Glauber dynamics of the Ising ferromagnet on the three-leg tube

Every site of the three-leg tube (each site has 2 leg bonds and 2 rung bonds) has a spin + or −. A configuration's weight has a factor 3/2 per bond with equal spins. At rate 1 each site is redrawn given the rest. Bound the generator's least nonzero decay rate Δ, for all large periodic systems whose length is a multiple of 6 cells.

All bounds and ranges are rounded outwards (lower limits down, upper ones up). The percentage width comes from the printed bounds.

Dobrushin's bound. A one-site difference between two coupled copies heals at rate 1. It spreads to a neighbour no faster than its influence, the total variation by which it changes that neighbour's law. So Δ ≥ 1 − Σ influence. Throughout, outside neighbours are treated as independent, even if shared or adjacent, which only adds cases. A site's law, as one neighbour (the partner) changes, with one row for each value of its odds:
other neighbours | odds +:− without the partner | P(+) if the partner is +, − | influence
leg bond:
leg +, rung ++ | 27:8 | 81/97, 9/13 | 180/1261
leg +, rung +− | 3:2 | 9/13, 1/2 | 5/26
leg +, rung −− | 2:3 | 1/2, 4/13 | 5/26
leg −, rung −− | 8:27 | 4/13, 16/97 | 180/1261
rung bond:
leg ++, rung + | 27:8 | 81/97, 9/13 | 180/1261
leg ++, rung − | 3:2 | 9/13, 1/2 | 5/26
leg +−, rung − | 2:3 | 1/2, 4/13 | 5/26
leg −−, rung − | 8:27 | 4/13, 16/97 | 180/1261
Here 1 − (2·5/26 + 2·5/26) gives Δ ≥ 3/13.

Pairs. Minus the generator is a sum H of projectors hₓ = 1 − (conditional average over site x), which commute unless adjacent, so H² ≥ H + Σ{h,h′} over bonds. Also {h,h′} ≥ −c(h + h′), with c the two sites' maximal correlation given the rest. The largest distinct values:
bond | their odds without each other | joint weights | c²
leg | 3:2, 3:2 | [[9,4], [4,4]] | 20²/(13·8·13·8) = 25/676
rung | 3:2, 3:2 | [[9,4], [4,4]] | 20²/(13·8·13·8) = 25/676
So the largest c on each bond equals the largest influence, and this gains nothing on Dobrushin.

Clusters. A semidefinite program shares the products in H² among the bonds and the connected sets of k sites, so that each set's Σb{h,h′} + Σah is ≥ 0 for every boundary. Then Δ ≥ 1 − Σa, summed over the sets that contain a site.
k | shapes | boundary cases | Δ ≥ (each a constant) | Δ ≥ (each a depends on the neighbours) | unknowns in the latter | seconds
2 | 2 | 20 | 0.230 | 0.257 | 16 | 0.02
3 | 3 | 108 | 0.230 | 0.274 | 76 | 0.1
4 | 7 | 553 | 0.257 | 0.279 | 217 | 5
Without the positive products of non-neighbours, k = 4 gives 0.277.

Upper bound. Δ ≤ ⟨H²⟩/⟨H⟩ for any test function. Take Σεₓuₓ, with u = 1, −1 on +, − and ε of one sign. With dₓ = hₓuₓ, the ratio is 1 + 2Σ_bonds Re(ε*ε′)⟨dd′⟩/Σ_sites |ε|²⟨d²⟩. Each average lies between its extremes over all boundary conditions of a surrounding patch:
patch | ⟨d²⟩ | ⟨dd′⟩ leg | ⟨dd′⟩ rung | Δ ≤
8 sites (0.02 s) | 0.803 to 0.847 | −0.153 to −0.136 | −0.153 to −0.14 | 0.349
10 sites (0.03 s) | 0.817 to 0.834 | −0.149 to −0.14 | −0.149 to −0.143 | 0.322
14 sites (0.05 s) | 0.825 to 0.829 | −0.1444 to −0.1433 | −0.148 to −0.146 | 0.303
20 sites (1 s) | 0.8269 to 0.8273 | −0.14402 to −0.14394 | −0.14696 to −0.14686 | 0.297
Per cell, the last is 1 + (−6·0.14394 − 6·0.14686)/(3·0.8273). So 0.279 ≤ Δ ≤ 0.297, a width of 6.1% of the upper bound.